Sums of squares for the gap of a qutrit chain with a matrix-product ground state

On an infinite chain with the states |0⟩, |1⟩, |2⟩, Ω has amplitudes ⋯A(s₁)A(s₂)⋯, where
A(0) = [[1,0,0], [0,1,0], [0,0,2]]
A(1) = [[0,0,0], [1,0,0], [0,2,0]]
A(2) = [[0,2,0], [0,0,2], [0,0,0]]
In H = Σhᵢ, each h = P₁ + P₂ + 3P₃ + 3P₄ + 3P₅ + 2P₆ + P₇ acts on 3 adjacent sites. The P's project on the spans of these vectors:
P₁: |111⟩
P₂: |222⟩
P₃: |012⟩ − |120⟩; |021⟩ − |210⟩; 2|000⟩ − 2|012⟩ − |021⟩ + 2|102⟩ − |120⟩ + |201⟩ − |210⟩; 2|000⟩ − |012⟩ − 2|021⟩ − 2|102⟩ + 2|201⟩ − |210⟩
P₄: |001⟩ − |010⟩ − |112⟩; |001⟩ + |010⟩ − |112⟩ − |121⟩; 2|100⟩ + |112⟩ − |121⟩; |001⟩ − |010⟩ − 2|100⟩ + 2|112⟩ − |121⟩ + |211⟩
P₅: |020⟩ + |122⟩ − |200⟩; |020⟩ − |122⟩ + |200⟩ − |212⟩; 2|002⟩ + |122⟩ − |212⟩; 2|002⟩ + |020⟩ − 2|122⟩ − |200⟩ + |212⟩ − |221⟩
P₆: |101⟩ − |110⟩; |011⟩ − |101⟩ − |110⟩
P₇: |022⟩ − |202⟩; |022⟩ + |202⟩ − |220⟩
Bound the bulk gap Δ.

All bounds are rounded outwards (lower ones down, upper ones up). The percentage width comes from the printed bounds, as does the percentage after “at least”, which is rounded down.

The entries of A(s₁)A(s₂)A(s₃) give the 3-site states that occur in Ω:
(1,1): |000⟩ + 2|021⟩ + 2|201⟩ + 2|210⟩
(1,2): 2|002⟩ + 2|020⟩ + 2|200⟩ + 4|212⟩ + 8|221⟩
(1,3): 4|022⟩ + 4|202⟩ + 8|220⟩
(2,1): |001⟩ + |010⟩ + |100⟩ + 2|121⟩ + 4|211⟩
(2,2): |000⟩ + 2|012⟩ + 4|021⟩ + 2|102⟩ + 2|120⟩ + 8|201⟩ + 4|210⟩
(2,3): 2|002⟩ + 4|020⟩ + 4|122⟩ + 8|200⟩ + 8|212⟩
(3,1): 4|011⟩ + 2|101⟩ + 2|110⟩
(3,2): 8|001⟩ + 4|010⟩ + 2|100⟩ + 4|112⟩ + 8|121⟩
(3,3): 8|000⟩ + 8|012⟩ + 4|102⟩ + 8|120⟩
They span 9 of 27 dimensions. Products of length 2 span all 3×3 matrices and 3 sites have exactly 9 zero-energy states. So on any longer stretch those differ only by their end indices, and Ω is the infinite chain's only one.

The transfer map E(X) = ΣA(s)XA(s)ᵀ is [[1,4,0], [1,1,4], [0,4,4]] on X₁₁,X₂₂,X₃₃, [[1,4], [2,2]] on X₁₂,X₂₃ (likewise transposed) and 2 on X₁₃ (likewise transposed). From (x − 2)²(x − 7)(x² + x − 4)(x² − 3x − 6)² = 0 its top eigenvalue is λ = 7, with left eigenvector L = diag(1, 6, 8) and right R = diag(2, 3, 4). The next in modulus is 4.37, so the correlation length is 2.12.

One site has density matrix [[37,0,0], [0,27,0], [0,0,27]]/91. A single mode Σₓe^(ikx)(Oₓ − ⟨O⟩)Ω is orthogonal to Ω, so Δ is at most its energy f/S, where f and S are the Fourier sums over all x of ⟨O₀†HOₓ⟩ and of the connected Cₓ = ⟨O₀†Oₓ⟩. Cₓ and S come from unrounded values:
O | ⟨O⟩ | C₀, C₁, C₂ | f | k | S | Δ ≤
|0⟩⟨0| | 37/91 | 0.241, 360/8281, −0.00497 | 237354/148267 + 0.443 cos k − (1062492/5189345) cos 2k | 0 | 35046/107653 | 5.65
|0⟩⟨1| | 0 | 27/91, 51/637, 167/4459 | 1.55 + 0.296 cos k − 0.157 cos 2k | 0 | 668/1001 | 2.54
|0⟩⟨2| | 0 | 27/91, 51/637, 167/4459 | 1.646 + 0.2783 cos k − 0.1570 cos 2k | 0 | 668/1001 | 2.65
|1⟩⟨0| | 0 | 37/91, 51/637, 167/4459 | 1.732 − 0.5335 cos k − 0.4293 cos 2k | 0 | 778/1001 | 0.990
|1⟩⟨1| | 27/91 | 0.209, −521/8281, 0.00436 | 1.17 − 0.671 cos k − 0.0415 cos 2k | π | 0.359 | 5.02
|1⟩⟨2| | 0 | 27/91, 36/637, 72/4459 | 1.175 − 0.05501 cos k − 0.09783 cos 2k | 0 | 207/455 | 2.25
|2⟩⟨0| | 0 | 37/91, 51/637, 167/4459 | 1.632 − 0.4628 cos k − 0.4185 cos 2k | 0 | 778/1001 | 0.966
|2⟩⟨1| | 0 | 27/91, 36/637, 72/4459 | 0.993 + 0.0695 cos k − 0.106 cos 2k | 0 | 207/455 | 2.11
|2⟩⟨2| | 27/91 | 0.209, −521/8281, 0.00436 | 1.16 − 0.665 cos k − 0.0367 cos 2k | π | 0.359 | 4.99
Optimizing a plane wave of one tensor B that replaces the A's on 1, 2, 3, 4 sites (18, 54, 162, 486 parameters, 1 s) gives Δ ≤ 0.825, 0.819, 0.807, 0.807 at k = 0.

A short certificate, checked exactly, is M = 0.25{h₁,h₂} + 0.5{h₂,h₃} + 0.25{h₃,h₄} + 0.45{h₁,h₃} + 0.55{h₂,h₄} + {h₁,h₄} + ΣᵢΣ_P aᵢ(P) g(P) Pᵢ ≥ 0, where h = Σg(P) P:
P | g | a₁, a₂, a₃, a₄ | g − Σa
P₁ | 1 | −0.8, 1, 0, 0.36 | 0.44
P₂ | 1 | 0.25, 0.05, 0.7, −0.44 | 0.44
P₃ | 3 | 0.6, 0.9, 0.8, 0.26 | 0.44
P₄ | 3 | 0.7, 0.6, 0.6, 0.66 | 0.44
P₅ | 3 | 0.54, 0.55, 0.7, 0.77 | 0.44
P₆ | 2 | 0.25, 0, 1.25, 0.06 | 0.44
P₇ | 1 | 0.2, 0.7, −0.6, 0.26 | 0.44
The anticommutators have total weight 1 at each distance up to 3, as in H², and farther terms commute and have products ≥ 0. So the translates of M add up to at most H² − 0.44H, and Δ ≥ 0.44.

Lower bounds. Let εₘ be the least nonzero level of m consecutive terms with open ends. Terms more than 2 apart commute, so their products are ≥ 0, and ‖h‖ ≤ 3. Squaring the block and adding its translates, as Knabe did, then gives Δ ≥ (mεₘ − 2² × 3)/(m − 2), which no length below makes positive. More flexibly, a semidefinite program makes Σᵢⱼhᵢhⱼ/(m − |i − j|) − γΣhᵢ/m + Y⊗1 − 1⊗Y ≥ 0 on the block, where Y acts on the excited states of m − 1 terms, within each class of strings that they connect. Over all translates Y cancels and only distant products are missing, so H² ≥ γH and Δ ≥ γ.
m | largest matrix | εₘ ≥ | unknowns in Y | γ | seconds
3 | 51 | 0.6608 | 458 | 0.601 | 0.2
4 | 141 | 0.6064 | 4210 | 0.751 | 15
5 | 393 | 0.6119 | – | not run | 0.3

What mattered at m = 3. Each version of that inequality is limited by a worst block state (uncertified), whose products at distance 0, 1, … add up to about the best γ, in units of its energy. With Y = 0 it has 59, 13, 28% of its energy on successive terms, whereas Y forces equal shares.
version | % of its energy in the leading parts of h | products by distance | γ
Y = 0 | P₂: 62, P₅: 27, P₇: 11 | 1.546, −0.128, −2.078 | none
full | P₅: 58, P₄: 17, P₃: 16, P₂: 4, the rest: 5 | 2.837, 0.157, −2.392 | 0.601
The best trial state puts ≈0, 4, 15, 3, 74, <1, 4% of its energy in P₁, P₂, P₃, P₄, P₅, P₆, P₇.

So 0.751 ≤ Δ ≤ 0.807, a width of 6.9% of the upper bound. The level ε₅ ≤ 0.6120, with 70, 11, 14, 2, 3% of its energy on successive terms, lies at least 18% below Δ: the ends put it inside the bulk gap. A ring of 9 sites has gap 0.811 (uncertified), but these bounds are for the infinite chain.